A Delsarte–Yudin test of an eigenspace embedding of the Johnson graph J(8, 3) as a ground state of −r on S²⁷

N = 56 classical particles lie on the unit sphere in ℝ²⁸, and r is the chord between two. The energy E sums −r over all 1540 pairs, and E₀ is its minimum. The candidate is the vertices of the Johnson graph J(8, 3), which is distance-regular with intersection array {15, 8, 3; 1, 4, 9}, projected on the eigenspace −3 of its adjacency matrix and normalized.

Bounds are rounded outwards (lower ones down, upper ones up). Unlike other decimals, differences from a bound (also as percentages) use its printed value, and shares of the slack are rounded so that they add up.

A vertex has 15, 30, 10 others at graph distances 1, 2, 3. The eigenvalue equation for the inner products t_i at distance i reads 15t₁ = −3, 1 + 6t₁ + 8t₂ = −3t₁, 4t₁ + 8t₂ + 3t₃ = −3t₂, so they are −1/5, 1/10, −1/10. Their squares sum to 2 over all vertices, which confirms the dimension 56/2 = 28.

With t = x·y = 1 − r²/2, a pair has f(t) = −(2 − 2t)^(1/2). The zonal polynomials of S²⁷ are P₁ = t, P₂ = (28t² − 1)/27, P₃ = (10t³ − t)/9, P₄ = (320t⁴ − 60t² + 1)/261, P₅ = (1088t⁵ − 320t³ + 15t)/783, … Decimals are calculated from unrounded values, and then rounded.
t | partners n | f | P₂ | P₃ | P₄ | P₅
−1/5 | 15 | −1.549193 | 1/225 | 1/75 | −37/10875 | −821/815625
−1/10 | 10 | −1.48324 | −2/75 | 1/100 | 6/3625 | −827/543750
1/10 | 30 | −1.341641 | −2/75 | −1/100 | 6/3625 | 827/543750
So E/N = ½ Σ n f = −39.15976. The candidate's structure factors S_k = 1 + Σ n P_k are S₁ = 0, S₂ = 0, S₃ = 1, S₄ = 736/725, S₅ = 55208/54375, so it's a 2-design. Any configuration's S_k are sums of squares, and for h = Σ c_k P_k,
2E/N = 56c₀ − h(1) + Σ n (f − h) + Σ_(k≥1) c_k S_k.
A bound needs h ≤ f and c₁, c₂, … ≥ 0.

Interpolating f at its own −1/5, −1/5, −1/10, −1/10, 1/10, 1/10 gives Newton coefficients −1.549193, 0.6454972, 0.1403919, 0.06242656, 0.04012195, 0.02965463, and h = −1.407703 + 0.7164267 P₁ + 0.1804124 P₂ + 0.08756775 P₃ + 0.044818 P₄ + 0.02134152 P₅. It proves E₀/N ≥ −39.2372, and misses the candidate by (c₃S₃ + c₄S₄ + c₅S₅)/2 ≈ 0.0774.

In an ideal 2-design, the 55 partners would have Σt = −1, Σt² = 1. Radau quadrature puts them at −1 and the root of t, with weights 1, 54. The divided differences of f at −1, 0, 0 are
order 0: −2, −1.414214, −1.414214
order 1: 0.5857864, 0.7071068
order 2: 0.1213203
Newton's products expand as
t + 1 = 1 + P₁
(t + 1)t = 1/28 + P₁ + (27/28) P₂
So h = −1.409881 + 0.7071068 P₁ + 0.1169875 P₂. The slack f − h = (t + 1)t² f⁽³⁾(ξ)/6 is nonnegative, like every derivative of f. Hence E₀/N ≥ (56c₀ − h(1))/2 ≈ (56 × (−1.409881) − (−0.58579))/2, and
−39.1838 ≤ E₀/N ≤ −39.1597.

These bounds differ by 0.0241, which is 5.4% of the 0.448 saved over random positions. Of the slack, 49.6% comes from t = −1/5, 9.8% from t = −1/10 and 40.6% from t = 1/10. The candidate is not a ground state: numerical descent reaches a verified E/N ≤ −39.1837, which is below the candidate's E/N by 0.0239, or 99% of the gap. So −39.1838 ≤ E₀/N ≤ −39.1837.

Lower degrees give −39.243 (degree 1, contacts at −0.018).